Casimir bounds for a Heisenberg magnet on a bow tie

Site i has spin sᵢ and spin vector Sᵢ (ħ = 1). Enclose the lowest eigenvalue E₀ of
  (a) H = S₁·S₂ + S₁·S₃ + S₂·S₃ + S₃·S₄ + S₃·S₅ + S₄·S₅, with spin 3/2 on sites 1, 2, 4 and 5; 1 on site 3
  (b) H = 3S₁·S₂ + 4S₁·S₃ + 4S₂·S₃ + 4S₃·S₄ + 4S₃·S₅ + 3S₄·S₅, with spin 3/2 on sites 1, 2, 4 and 5; 1/2 on site 3
  (c) H = 2S₁·S₂ − S₁·S₃ + 2S₂·S₃ + 2S₃·S₄ − S₃·S₅ + 2S₄·S₅, with all spins 1
  (d) H = 3S₁·S₂ + S₁·S₃ + S₂·S₃ + S₃·S₄ + S₃·S₅ + 3S₄·S₅, with spin 3/2 on sites 1, 2, 4 and 5; 1/2 on site 3

Bounds are rounded outwards (lower ones down, upper ones up). Percentages come from the rounded numbers as printed.

(a) Giving each term its own lowest eigenvalue, E₀ ≥ −35/2. Larger blocks can do better, and the addition of angular momenta solves some of them.

If the spins of two groups of sites add up to p ≥ q, the scalar product of their spin vectors is at least −q(p + 1). Allowing stars (a site with some of its neighbours), write H as the sum of the left sides in
  (1/2)S₁·(S₂ + S₃) ≥ −(1/2)·(3/2)·(7/2) = −21/8
  (1/2)S₂·(S₁ + S₃) ≥ −21/8
  (1/2)S₃·(S₁ + S₂ + S₄ + S₅) ≥ −(1/2)·1·7 = −7/2
  (1/2)S₄·(S₃ + S₅) ≥ −21/8
  (1/2)S₅·(S₃ + S₄) ≥ −21/8
The shared terms add up: 1/2 + 1/2 = 1 for S₁·S₂, S₁·S₃, S₂·S₃, S₃·S₄, S₃·S₅, S₄·S₅. So E₀ ≥ −14.

Over all pairs of a group with total spin S, Σ Sᵢ·Sⱼ = [S(S+1) − Σ sᵢ(sᵢ+1)]/2. Allowing fully connected groups, write H as the sum of the left sides in
  S₁·S₂ + S₁·S₃ + S₂·S₃ ≥ (0 − 2·(15/4) − 2)/2 = −19/4
  S₃·S₄ + S₃·S₅ + S₄·S₅ ≥ (0 − 2 − 2·(15/4))/2 = −19/4
So E₀ ≥ −19/2 = −9.5.

For an upper bound, take the state with
  the singlets S₁·S₂ = S₄·S₅ = −15/4
  S₃ᶻ = 1
A bond between separate factors of the state gives ⟨Sᵢᶻ⟩⟨Sⱼᶻ⟩. This gives ⟨H⟩ = −15/4 − 15/4 = −15/2 = −7.5.

Hence −9.5 ≤ E₀ ≤ −7.5, a gap of 27% of the trial energy's depth below the spectrum's mean (at 0). Numerically (uncertified) E₀ ≈ −8.5000, so the lower bound has 50% of the slack.

(b) Term by term, E₀ ≥ −85/2.

Allowing stars, write H as the sum of the left sides in
  (3/2)S₁·(S₂ + S₃) ≥ −(3/2)·(3/2)·3 = −27/4
  (3/2)S₂·(S₁ + S₃) ≥ −27/4
  (5/2)S₃·(S₁ + S₂ + S₄ + S₅) ≥ −(5/2)·(1/2)·7 = −35/4
  (3/2)S₄·(S₃ + S₅) ≥ −27/4
  (3/2)S₅·(S₃ + S₄) ≥ −27/4
Here 3/2 + 3/2 = 3 for S₁·S₂, S₄·S₅; 3/2 + 5/2 = 4 for S₁·S₃, S₂·S₃; 5/2 + 3/2 = 4 for S₃·S₄, S₃·S₅. So E₀ ≥ −143/4 = −35.75.

Allowing fully connected groups, write H as the sum of the left sides in
  S₃·(S₁ + S₂ + S₄ + S₅) ≥ −(1/2)·7 = −7/2
  3[S₁·S₂ + S₁·S₃ + S₂·S₃] ≥ 3(3/4 − 2·(15/4) − 3/4)/2 = −45/4
  3[S₃·S₄ + S₃·S₅ + S₄·S₅] ≥ 3(3/4 − 3/4 − 2·(15/4))/2 = −45/4
Here 1 + 3 = 4 for S₁·S₃, S₂·S₃, S₃·S₄, S₃·S₅. So E₀ ≥ −26.

For an upper bound, take the state with
  S₂ and S₁ + S₃ (spin 2) coupled to spin 1/2 up, with scalar product −9/2 and ⟨S₁ᶻ⟩ = 3/4, ⟨S₂ᶻ⟩ = −1/2, ⟨S₃ᶻ⟩ = 1/4
  the singlet S₄·S₅ = −15/4
In a group of sites at its largest spin p, Sᵢ acts as sᵢ/p times the group's spin, and an inner bond gives sᵢsⱼ. The moments follow from a rule: if spins p and q are coupled to total spin S with Sᶻ = S, the first has the mean z component [S(S+1) + p(p+1) − q(q+1)]/(2S + 2). This gives ⟨H⟩ = 3·(−27/8) + 4·(3/4) + 4·(−9/8) + 3·(−15/4) = −183/8 = −22.875.

Hence −26 ≤ E₀ ≤ −22.875, a gap of 14% of the trial energy's depth below the spectrum's mean (at 0). Numerically E₀ ≈ −23.5000, so the lower bound has 80% of the slack.

(c) Term by term, E₀ ≥ −18.

Allowing stars, write H as the sum of the left sides in
  −S₁·S₃ ≥ −1
  −S₃·S₅ ≥ −1
  2S₂·(S₁ + S₃) ≥ −2·1·3 = −6
  2S₄·(S₃ + S₅) ≥ −6
So E₀ ≥ −14. Allowing fully connected groups gains nothing.

For an upper bound, take the state with
  S₁ + S₃ + S₅ (spin 3) and S₂ + S₄ (spin 2) coupled to spin 1 up, with scalar product −8 and ⟨S₁ᶻ⟩ = ⟨S₃ᶻ⟩ = ⟨S₅ᶻ⟩ = 2/3, ⟨S₂ᶻ⟩ = ⟨S₄ᶻ⟩ = −1/2
This gives ⟨H⟩ = 2·(−4/3) − 1 + 2·(−4/3) + 2·(−4/3) − 1 + 2·(−4/3) = −38/3 ≤ −12.6666.

Hence −14 ≤ E₀ ≤ −12.6666, a gap of 11% of the trial energy's depth below the spectrum's mean (at 0). Numerically E₀ ≈ −13.5060, so the upper bound has 63% of the slack.

(d) Term by term, E₀ ≥ −55/2.

Allowing stars, write H as the sum of the left sides in
  S₁·S₂ ≥ −(3/2)·(5/2) = −15/4
  S₄·S₅ ≥ −15/4
  S₁·(S₂ + S₃) ≥ −(3/2)·3 = −9/2
  S₂·(S₁ + S₃) ≥ −9/2
  S₄·(S₃ + S₅) ≥ −9/2
  S₅·(S₃ + S₄) ≥ −9/2
Here 1 + 1 + 1 = 3 for S₁·S₂, S₄·S₅. So E₀ ≥ −51/2 = −25.5.

Allowing fully connected groups, write H as the sum of the left sides in
  2S₁·S₂ ≥ −2·(3/2)·(5/2) = −15/2
  2S₄·S₅ ≥ −15/2
  S₁·S₂ + S₁·S₃ + S₂·S₃ ≥ (3/4 − 2·(15/4) − 3/4)/2 = −15/4
  S₃·S₄ + S₃·S₅ + S₄·S₅ ≥ (3/4 − 3/4 − 2·(15/4))/2 = −15/4
Here 2 + 1 = 3 for S₁·S₂, S₄·S₅. So E₀ ≥ −45/2 = −22.5.

For an upper bound, take the state with
  the singlets S₁·S₂ = S₄·S₅ = −15/4
  S₃ᶻ = 1/2
This gives ⟨H⟩ = 3·(−15/4) + 3·(−15/4) = −45/2 = −22.5. The bounds meet, so E₀ = −45/2 = −22.5.